Keeping one direction of a positive remainder for a linear rotor in an axial field

(a) A linear rotor has H = L² + V with V = −2 cos²θ, in units of its rotational constant. E₀ is its lowest energy with L_z = 1. Compare V with a solvable potential, then improve that bound by the Cauchy–Schwarz inequality.
(b) As in (a), with V = −4 cos²θ.
(c) As in (a), with V = −6 cos²θ.

Bounds are rounded outwards (lower ones down, upper ones up). Percentages come from the rounded numbers as printed.

(a) Writing ψ = f(θ) sin θ e^(iϕ) turns H into −∇² + V on f, where ∇²f = f″ + 3f′ cot θ, with weight sin³θ, and V gains the constant 2. With c = cos θ ∈ [−1, 1] and the constant 2 included, V = 2 − 2c².

Without V, H₀ has the levels n(n + 3), with φ = 1 at energy e₀ = 0 and a gap Δ = 4 above it. The remainder P = V is nonnegative,
  V = 2 − 2c² = 2(1 − c²) ≥ 0
and dropping it gives E₀ ≥ 0.

Keep instead P ≥ |Pφ⟩⟨Pφ|/⟨P⟩ and H₀ ≥ e₀ + Δ(1 − |φ⟩⟨φ|). Their sum exceeds e₀ by at least the lower eigenvalue δ of a 2 × 2 matrix on the span of φ and Pφ, with trace Δ + ⟨P²⟩/⟨P⟩ and determinant Δ⟨P⟩. Averaging over the normalized measure, ⟨cⁿ⁺²⟩/⟨cⁿ⟩ = (n + 1)/(n + 5) and odd moments vanish, so ⟨c²⟩ = 1/5 and ⟨c⁴⟩ = 3/35. Then
  ⟨P⟩ = ⟨−2c² + 2⟩ = −2/5 + 2 = 8/5
  ⟨P²⟩ = ⟨4c⁴ − 8c² + 4⟩ = 12/35 − 8/5 + 4 = 96/35
  trace = 4 + (96/35)/(8/5) = 40/7 and determinant = 32/5
so E₀ ≥ δ = 20/7 − √((20/7)² − 32/5) = 20/7 − 12√15/35 > 1.5292. From above, φ itself gives E₀ ≤ 8/5 = 1.6.

Take f = 1 + c²/6 + c⁴/6, so that f′ = (−2c³/3 − c/3) sin θ. With ⟨c⁶⟩ = 1/21, ⟨c⁸⟩ = 1/33 and ⟨c¹⁰⟩ = 3/143 as well,
  norm = ⟨c⁸/36 + c⁶/18 + 13c⁴/36 + c²/3 + 1⟩ = 1/1188 + 1/378 + 13/420 + 1/15 + 1 = 11446/10395
  kinetic = ⟨−4c⁸/9 + c⁴/3 + c²/9⟩ = −4/297 + 1/35 + 1/45 = 388/10395
  potential = ⟨−c¹⁰/18 − c⁸/18 − 11c⁶/18 + c⁴/18 − 4c²/3 + 2⟩ = −1/858 − 1/594 − 11/378 + 1/210 − 4/15 + 2 = 4192/2457
and E₀ ≤ (388/10395 + 4192/2457)/(11446/10395) < 1.5834.

So 1.5292 ≤ E₀ ≤ 1.5834, a gap of 1.5% of the height above the bottom of the well (3.58). Numerically (uncertified) E₀ ≈ 1.58071. On the same scale the lower bounds 0.0000 and 1.5292 miss it by 44% and 1.4%, and the upper bounds 1.6000 and 1.5834 by 0.54% and 0.075%. The projection recovers 97% of what dropping P lost.

(b) With c = cos θ ∈ [−1, 1] and the constant 2 included, V = 2 − 4c².

Without V, H₀ has the levels n(n + 3), with φ = 1 at energy e₀ = 0 and a gap Δ = 4 above it. The remainder P = V + 2 is nonnegative,
  V + 2 = 4 − 4c² = 4(1 − c²) ≥ 0
and dropping it gives E₀ ≥ −2.

Averaging over the normalized measure, ⟨cⁿ⁺²⟩/⟨cⁿ⟩ = (n + 1)/(n + 5) and odd moments vanish, so ⟨c²⟩ = 1/5 and ⟨c⁴⟩ = 3/35. Then
  ⟨P⟩ = ⟨−4c² + 4⟩ = −4/5 + 4 = 16/5
  ⟨P²⟩ = ⟨16c⁴ − 32c² + 16⟩ = 48/35 − 32/5 + 16 = 384/35
  trace = 4 + (384/35)/(16/5) = 52/7 and determinant = 64/5
so E₀ ≥ −2 + δ = −2 + 26/7 − √((26/7)² − 64/5) = 12/7 − 2√305/35 > 0.716. From above, φ itself gives E₀ ≤ −2 + 16/5 = 6/5 = 1.2.

Take f = 1 + c²/2 − c⁴/4, so that f′ = (c³ − c) sin θ. With ⟨c⁶⟩ = 1/21, ⟨c⁸⟩ = 1/33 and ⟨c¹⁰⟩ = 3/143 as well,
  norm = ⟨c⁸/16 − c⁶/4 − c⁴/4 + c² + 1⟩ = 1/528 − 1/84 − 3/140 + 1/5 + 1 = 617/528
  kinetic = ⟨−c⁸ + 3c⁶ − 3c⁴ + c²⟩ = −1/33 + 1/7 − 9/35 + 1/5 = 64/1155
  potential = ⟨−c¹⁰/4 + 9c⁸/8 + c⁶/2 − 9c⁴/2 − 2c² + 2⟩ = −3/572 + 3/88 + 1/42 − 27/70 − 2/5 + 2 = 2767/2184
and E₀ ≤ (64/1155 + 2767/2184)/(617/528) < 1.132.

So 0.716 ≤ E₀ ≤ 1.132, a gap of 8.1% of the height above the bottom of the well (5.12). Numerically (uncertified) E₀ ≈ 1.1186. On the same scale the lower bounds −2.000 and 0.716 miss it by 61% and 7.9%, and the upper bounds 1.200 and 1.132 by 1.6% and 0.26%. The projection recovers 87% of what dropping P lost.

(c) With c = cos θ ∈ [−1, 1] and the constant 2 included, V = 2 − 6c².

Without V, H₀ has the levels n(n + 3), with φ = 1 at energy e₀ = 0 and a gap Δ = 4 above it. The remainder P = V + 4 is nonnegative,
  V + 4 = 6 − 6c² = 6(1 − c²) ≥ 0
and dropping it gives E₀ ≥ −4.

Averaging over the normalized measure, ⟨cⁿ⁺²⟩/⟨cⁿ⟩ = (n + 1)/(n + 5) and odd moments vanish, so ⟨c²⟩ = 1/5 and ⟨c⁴⟩ = 3/35. Then
  ⟨P⟩ = ⟨−6c² + 6⟩ = −6/5 + 6 = 24/5
  ⟨P²⟩ = ⟨36c⁴ − 72c² + 36⟩ = 108/35 − 72/5 + 36 = 864/35
  trace = 4 + (864/35)/(24/5) = 64/7 and determinant = 96/5
so E₀ ≥ −4 + δ = −4 + 32/7 − √((32/7)² − 96/5) = 4/7 − 4√130/35 > −0.732. From above, φ itself gives E₀ ≤ −4 + 24/5 = 4/5 = 0.8.

Take f = 1 + c² − c⁴/2, so that f′ = (2c³ − 2c) sin θ. With ⟨c⁶⟩ = 1/21, ⟨c⁸⟩ = 1/33 and ⟨c¹⁰⟩ = 3/143 as well,
  norm = ⟨c⁸/4 − c⁶ + 2c² + 1⟩ = 1/132 − 1/21 + 2/5 + 1 = 6283/4620
  kinetic = ⟨−4c⁸ + 12c⁶ − 12c⁴ + 4c²⟩ = −4/33 + 4/7 − 36/35 + 4/5 = 256/1155
  potential = ⟨−3c¹⁰/2 + 13c⁸/2 − 2c⁶ − 12c⁴ − 2c² + 2⟩ = −9/286 + 13/66 − 2/21 − 36/35 − 2/5 + 2 = 1927/3003
and E₀ ≤ (256/1155 + 1927/3003)/(6283/4620) = 51852/81679 < 0.635.

So −0.732 ≤ E₀ ≤ 0.635, a gap of 21% of the height above the bottom of the well (6.61). Numerically (uncertified) E₀ ≈ 0.6067. On the same scale the lower bounds −4.000 and −0.732 miss it by 70% and 20%, and the upper bounds 0.800 and 0.635 by 2.9% and 0.43%. The projection recovers 71% of what dropping P lost. Temple's inequality can't use this φ and this gap, because ⟨P⟩ ≥ Δ.